Relaxation rate of a birth–death process with inflow

A count n = 0, 1, 2, … rises by one at rate b(n) = 12 (inflow) and falls by one at rate d(n) = 4n + 0.5n²/(n² + 1) (decay + sigmoidal predation). Bound the generator's gap Δ, with no cut-off on n.

Bounds are rounded outwards (lower ones down, upper ones up), and the constant B in Hardy's inequality is rounded up. Percentages come from the printed bounds.

For any observable f, the differences f(n+1) − f(n) decay under a tridiagonal matrix whose row n is −d(n), a(n) = b(n) + d(n+1), −b(n+1). Constants drop out, so its lowest level is Δ. A positive trial vector with successive ratios v(n) gives Chen's Barta-type bound Δ ≥ inf κ(n), κ = a(n) − d(n)/v(n−1) − b(n+1)v(n).
With v = 1, κ = (8n⁴ + 16n³ + 24n² + 18n + 17)/[2(n² + 1)(n² + 2n + 2)], and runs 4.25, 4.15, 4.05, 4.02, 4.01, 4.01, …. Its infimum is the limit n → ∞, so Δ ≥ 4.

From π(n+1)/π(n) = b(n)/d(n+1), the equilibrium π runs 0.0569, 0.1606, 0.2295, 0.2212, 0.1611, 0.0944, 0.0463, 0.0195, 0.0072, 0.0024, …, with median 3. Hardy's inequality gives Δ ≥ 1/(4B), where B is the largest product of a tail's probability and the resistance Σ1/(πb) between it and the median. From the unrounded π, the largest on each side are 0.2175 × 0.8819 for n ≤ 1 and 0.1707 × 0.8939 for n ≥ 5. So Δ ≥ 1/(4 × 0.192) ≥ 1.30.

To force κ ≥ x, take p(n) = b(n+1)v(n) from the pivots p(n) = a(n) − x − b(n)d(n)/p(n−1):
n | b | d | a | p at x = 4, rounded down | at 4.1, up
0 | 12 | 0 | 16.25 | 12.25 | 12.15
1 | 12 | 4.25 | 20.4 | 12.23 | 12.11
2 | 12 | 8.4 | 24.45 | – | 12.03
3 | 12 | 12.45 | 484/17 | – | 11.96
4 | 12 | 280/17 | 1689/52 | – | 11.86
5 | 12 | 1065/52 | 1350/37 | – | 11.67
6 | 12 | 906/37 | 40.49 | – | 11.22
7 | 12 | 28.49 | 2892/65 | – | 9.922
8 | 12 | 2112/65 | 7953/164 | – | 5.097
9 | 12 | 5985/164 | 5302/101 | – | −37.52
As p(1) ≥ b(2), continue with v = 1. Then κ(2 + j) − 4 ≥ (2j + 5)/[2(j² + 6j + 10)(j² + 4j + 5)] ≥ 0, so Δ ≥ 4. The pivot −37.52 shows that a finite block has a level at or below 4.1, so Δ ≤ 4.1.

The same two tests, with x optimized:
pivots kept | tail v | Δ ≥ | Δ ≤ | width over the best upper bound | seconds
2 | 1 | 3.999 | 10.9 | 170% | 0.2
4 | 1 | 3.999 | 6.36 | 58% | 0.2
6 | 51/50 | 4.034 | 4.73 | 17% | 0.2
9 | 51/50 | 4.0542 | 4.112 | 1.4% | 0.2
11 | 51/50 | 4.05568 | 4.0620 | 0.16% | 0.2
13 | 51/50 | 4.05584 | 4.05630 | 0.011% | 0.2
15 | 51/50 | 4.05585 | 4.05588 | <0.001% | 0.2

So 4.05585 ≤ Δ ≤ 4.05588, a width of under 0.001% of the upper bound. Hardy reaches 32% of that bound, and v = 1 reaches 99%. The test function n has ⟨b⟩/Var n ≈ 12.0/2.96, about 1.00 times that bound (uncertified).